Ground-state bootstrap of a triangle of quartic oscillators

On the whole of ℝ³, with ħ = 1, H = ½(p_x² + p_y² + p_z²) + V and
  V = (x² + y² + z²) + 0.25(x⁴ + y⁴ + z⁴) + 0.5[(x² − y²)² + (y² − z²)²] + (x − z)⁴.
Bound the ground energy E₀ on both sides.

Bounds, including derived ones, are rounded outwards (lower ones down, upper ones up). Widths and growth factors come from the printed numbers, and keep two significant digits.

Expanded, V = 1.75x⁴ − 4x³z − x²y² + 6x²z² − 4xz³ + 1.25y⁴ − y²z² + 1.75z⁴ + x² + y² + z². The ground state is invariant under y → −y, (x, z) → (−x, −z) and (x, z) → (z, x). The partial derivatives of V are
  V_x = 7x³ − 12x²z − 2xy² + 12xz² − 4z³ + 2x
  V_y = −2x²y + 5y³ − 2yz² + 2y
  V_z = −4x³ + 12x²z − 12xz² − 2y²z + 7z³ + 2z
Stationarity, ⟨[H, O]⟩ = 0, gives
  O = xp_x: ⟨p_x²⟩ = 7⟨x⁴⟩ − 12⟨x³z⟩ − 2⟨x²y²⟩ + 12⟨x²z²⟩ − 4⟨xz³⟩ + 2⟨x²⟩
  O = yp_y: ⟨p_y²⟩ = −2⟨x²y²⟩ + 5⟨y⁴⟩ − 2⟨y²z²⟩ + 2⟨y²⟩
So E₀ = ⟨ε⟩, with ε = 5.25x⁴ − 12x³z − 3x²y² + 18x²z² − 12xz³ + 3.75y⁴ − 3y²z² + 5.25z⁴ + 2x² + 2y² + 2z².

Every state has ⟨O†O⟩ ≥ 0, and the ground state also has ⟨O†[H, O]⟩ ≥ 0, as O cannot lower its energy. For O = ∂_x + W, with a polynomial W, these are ⟨P⟩ ≥ 0 and ⟨N⟩ ≥ 0, where
  P = xV_x + W² − W_x, N = ½V_xx − 2WV_x + 0.5|∇W|², and likewise in the other variables.

From below:
  O = ∂_x + 2.1x − 0.4z: P₁ = 7x⁴ − 12x³z − 2x²y² + 12x²z² − 4xz³ + 6.41x² − 1.68xz + 0.16z² − 2.1
  O = ∂_y + 1.6y: P₂ = −2x²y² + 5y⁴ − 2y²z² + 4.56y² − 1.6
  O = ∂_z − 0.4x + 2.1z: P₃ = −4x³z + 12x²z² − 12xz³ − 2y²z² + 7z⁴ + 0.16x² − 1.68xz + 6.41z² − 2.1
  ε − 0.5P₁ − 0.5P₂ − 0.5P₃ = 1.75x⁴ − 4x³z − x²y² + 6x²z² − 4xz³ + 1.25y⁴ − y²z² + 1.75z⁴ − 1.285x² + 1.68xz − 0.28y² − 1.285z² + 2.9
This equals 2.42 + vᵀGv, where the positive pivots of G's Gaussian elimination show that it is a sum of squares:
  v = (z², y², xz, x², 1), G = [1.75, −0.5, −2, 1.5, −0.6425; −0.5, 1.25, 0, −0.5, −0.14; −2, 0, 3, −2, 0.84; 1.5, −0.5, −2, 1.75, −0.6425; −0.6425, −0.14, 0.84, −0.6425, 0.48], pivots ≈ 1.8, 1.1, 0.42, 0.21, 0.020
Hence E₀ ≥ 2.42.

From above:
  O = ∂_x + 3.2x − 0.2z: N₄ = −44.8x⁴ + 79.6x³z + 12.8x²y² − 81.6x²z² − 0.8xy²z + 30.4xz³ − 1.6z⁴ − 2.3x² − 11.2xz − y² + 6z² + 6.14
  O = ∂_y + 2.8y: N₅ = 11.2x²y² − 28y⁴ + 11.2y²z² − x² − 3.7y² − z² + 4.92
  O = ∂_z − 0.2x + 3.2z: N₆ = −1.6x⁴ + 30.4x³z − 81.6x²z² − 0.8xy²z + 79.6xz³ + 12.8y²z² − 44.8z⁴ + 6x² − 11.2xz − y² − 2.3z² + 6.14
  −ε − 0.2N₄ − 0.2N₅ − 0.2N₆ = 4.03x⁴ − 10x³z − 1.8x²y² + 14.64x²z² + 0.32xy²z − 10xz³ + 1.85y⁴ − 1.8y²z² + 4.03z⁴ − 2.54x² + 4.48xz − 0.86y² − 2.54z² − 3.44
This equals −4.25 + vᵀGv:
  v = (z², y², xz, x², 1), G = [4.03, −0.9, −5, 3.4, −1.27; −0.9, 1.85, 0.16, −0.9, −0.43; −5, 0.16, 7.84, −5, 2.24; 3.4, −0.9, −5, 4.03, −1.27; −1.27, −0.43, 2.24, −1.27, 0.81], pivots ≈ 4.0, 1.6, 1.1, 0.46, 0.035
Hence E₀ ≤ 4.25.

Give weight 1 to x, y and z and weight 2 to each momentum. Both conditions, for all O up to a total weight, and stationarity, for products of two such O, form a semidefinite program in the moments. Its least and greatest ⟨H⟩ bound E₀, and its duals are checked exactly. The width between the bounds is relative to the zero-point energy, E₀ − min V ≈ 3.03.

constraints | free moments | lower | upper | width | seconds
⟨V⟩ with position moments only | 9 | 0 | none | — | 0.04
weight 2, without ⟨O†[H, O]⟩ ≥ 0 | 9 | 2.55 | none | — | 0.04
weight 2 (13 operators) | 9 | 2.55 | 3.89 | 0.44 | 0.09
weight 3 (32 operators) | 22 | 3.0259 | 3.076 | 0.017 | 0.2
weight 4 (71 operators) | 43 | 3.029459 | 3.03003 | 1.9×10⁻⁴ | 0.5
weight 5 (140 operators) | 81 | 3.02947995 | 3.02948067 | 2.4×10⁻⁷ | 2

Trial states give E₀ ≤ 3.16 (Hartree product) and E₀ ≤ 3.02948003 (24 oscillator states a variable). The bootstrap's upper bound passes the first at weight 3.

With constraints left out at weight 4, each bound's distance from the opposite end of the best interval, [3.02947995, 3.02948003], grows by the factor in brackets:

restriction | lower | upper
momenta appear in no product | 3.018 (×550) | 3.87 (×1500)
no product of two momenta | 3.02932 (×7.6) | 3.03010 (×1.1)
⟨O†[H, O]⟩ ≥ 0 only to weight 3, stationarity kept | 3.0259 (×170) | 3.076 (×85)
⟨O†O⟩ only to weight 3 | 3.0266 (×140) | 3.041 (×21)
no O of weight 4 acts on y | 3.0280 (×70) | 3.049 (×35)

The same constraints bound other means. The further columns are uncertified.

mean of | certified at weight 4 | a loose optimum at weight 2, without ⟨O†[H, O]⟩ ≥ 0 | Hartree product state
x² | [0.21560, 0.21574] | 0.2532 | 0.18
y² | [0.23966, 0.24005] | 0.31 | 0.24
x²y² | [0.05384, 0.05399] | 0.12 | 0.044
xz | [0.05844, 0.05860] | 0.052 | 0 within 10⁻⁴
x⁴ | [0.13243, 0.13256] | 0.1116 | 0.096
p_x² | [1.26659, 1.26694] | 1.03 | 1.36

The loose optimum has ⟨x⁴⟩/⟨x²⟩² = 1.74, while the true ratio is in [2.845, 2.852]. The covariance of x² and y² is in [0.00205, 0.00232], so they are correlated. O = x + z − 0.04x³ − 0.03x²z + 0.05xy² − 0.03xz² + 0.05y²z − 0.04z³ has zero mean, ⟨O[H, O]⟩ ≤ 0.9558 and ⟨O²⟩ ≥ 0.5251, so E₁ − E₀ ≤ 1.821 (diagonalization gives 1.819).